A moment hierarchy for Fe₃₂ as a pentakis dodecahedron

All 32 sites are Fe³⁺ (s = 5/2). H = Σ J Sᵢ·Sⱼ over 90 bonds (model values, cm⁻¹):
J = 60 on the path 5–6–…–9, the path 20–21–…–24, the path 25–26–…–29, 1–2, 1–4, 1–5, 1–16, 1–17, 2–3, 2–15, 3–4, 3–7, 3–9, 3–10, 4–6, 5–18, 6–19, 6–20, 8–12, 8–20, 8–22, 9–11, 10–11, 10–15, 11–12, 11–13, 11–14, 12–23, 13–23, 13–31, 14–15, 14–31, 15–16, 15–29, 16–28, 17–18, 17–28, 18–19, 18–25, 18–27, 19–21, 21–24, 21–25, 23–32, 24–26, 26–30, 26–32, 28–30, 29–31, 30–31, 31–32
J = 40 on 2–4, 2–10, 2–16, 4–5, 4–7, 5–17, 5–19, 7–9, 7–20, 9–10, 9–12, 10–14, 12–13, 12–22, 13–14, 13–32, 14–29, 16–17, 16–29, 17–27, 19–20, 19–25, 20–22, 22–24, 24–25, 24–32, 25–27, 27–30, 29–30, 30–32
It has 8.0×10²⁴ states and 120 site symmetries. Enclose its ground-state energy E₀.

Bounds are rounded outwards (lower ones down, upper ones up). Gaps and percentages come from the printed bounds.

Luttinger–Tisza. As a matrix, J + diag(μ) ⪰ 0 for μ = 248.8 on {1,3,6,8,11,15,18,21,23,26,28,31} and 97.1 on {2,4,5,7,9,10,12,13,14,16,17,19,20,22,24,25,27,29,30,32}. Then H + ½Σ μSᵢ² is a sum of squares, and E₀ ≥ −½Σ μ s(s+1) = −½(12×248.8×8.75 + 20×97.1×8.75) ≥ −21559. With s² instead, unentangled states have ⟨H⟩ ≥ −15399.

Or split H into solvable pieces and their symmetry images, and add up the minima. S(A) sums the spins on the sites A:
  20 S₁·S(2,4,5,16,17) ≥ −20×(5/2)×(25/2 + 1) = −675 [12 images]
  10 S(1,2,4)² ≥ 10×(1/2)×(3/2) = 7.5 [60 images]
Pairs in several pieces get their full J: 3×20 = 60 on 1–2; 2×20 = 40 on 2–4 (and pairs equivalent by symmetry). Subtract the squares' s(s+1) terms, 1800×8.75 = 15750. So E₀ ≥ −12×675 + 60×7.5 − 15750 = −23400. Luttinger–Tisza's optimum would make 20 S₁·S(2,4,5,16,17) ≈ −726, below its minimum.

Matrix-product states of spin 13 keeping 10, 30, 100 and 300 multiplets (400 s) certify E₀ ≤ −16079, −16484, −16732 and −16842. From below, minimize ⟨H⟩ over moments that obey ⟨O†O⟩ ≥ 0 for O in a growing span of operators, and two commutator conditions that any ground state meets. Quadratics are Sᵢ·Sⱼ, Sᵢ×Sⱼ and the symmetric traceless tensors SᵢᵃSⱼᵇ (also with i = j). Gaps are relative to the best trial energy, −16842:
  the identity and the 32 spins, which is Luttinger–Tisza with the best μ (12 moments, <0.1 s): E₀ ≥ −21555, gap 28%
  + quadratics on the 90 bonds (178 moments, 0.4 s): E₀ ≥ −17564, gap 4.3%
  + quadratics on 240 pairs within distance 2 (727 moments, 3 s): E₀ ≥ −17287, gap 2.6%
  + quadratics on all 496 pairs (1221 moments, 19 s): E₀ ≥ −17220, gap 2.2%
  + ⟨[H, Sᵢ·Sⱼ×Sₖ]⟩ = 0 (1221 moments, 20 s): no gain at this precision
  + ⟨[O†, [H, O]]⟩ ≥ 0 (1221 moments, 53 s): E₀ ≥ −17209, gap 2.2%
So −537.8 ≤ E₀/32 ≤ −526.3. Entanglement gains at least −15399 + 16842 = 1443 cm⁻¹, and the enclosure's width, 367, is 25% of that.

The quadratics gain 4335 in reaching −17220. That bound falls to −17769 (13% of the gain lost) without Sᵢ·Sⱼ, falls to −20503 (76% of the gain lost) without Sᵢ×Sⱼ and barely changes without the tensors.

Uncertified mean ⟨Sᵢ·Sⱼ⟩ in the last relaxation (trial state in brackets), for 396 of the 496 pairs:
  distance 1: −5.40 (−5.75) on 60 pairs like 1–2, 1.85 (3.22) on 30 pairs like 2–4
  distance 2: 5.59 (5.72) on 30 pairs like 1–3, −3.99 (−4.64) on 60 pairs like 1–7, 4.46 (4.79) on 60 pairs like 2–5
  distance 3: 5.30 (5.44) on 30 pairs like 1–8, −4.78 (−5.04) on 60 pairs like 1–9
  distance 4: −4.15 (−4.68) on 60 pairs like 1–12
  distance 5: 5.03 (5.29) on 6 pairs like 1–23
The pieces' gap of 39% arises as the trial state's unrounded correlations give 20 S₁·S(2,4,5,16,17) ≈ −575 against −675 and 10 S(1,2,4)² ≈ 97 against 7.5.

With ⟨H⟩ at most the trial energy, quadratics and commutators certify that in any ground state ⟨Sᵢ·Sⱼ⟩, averaged over the 30 pairs like 2–4, is in [−0.78, 4.95], which leaves its sign open. Likewise 6.8 ≤ S(S+1) ≤ 327.5, so the total spin is between 3 and 17.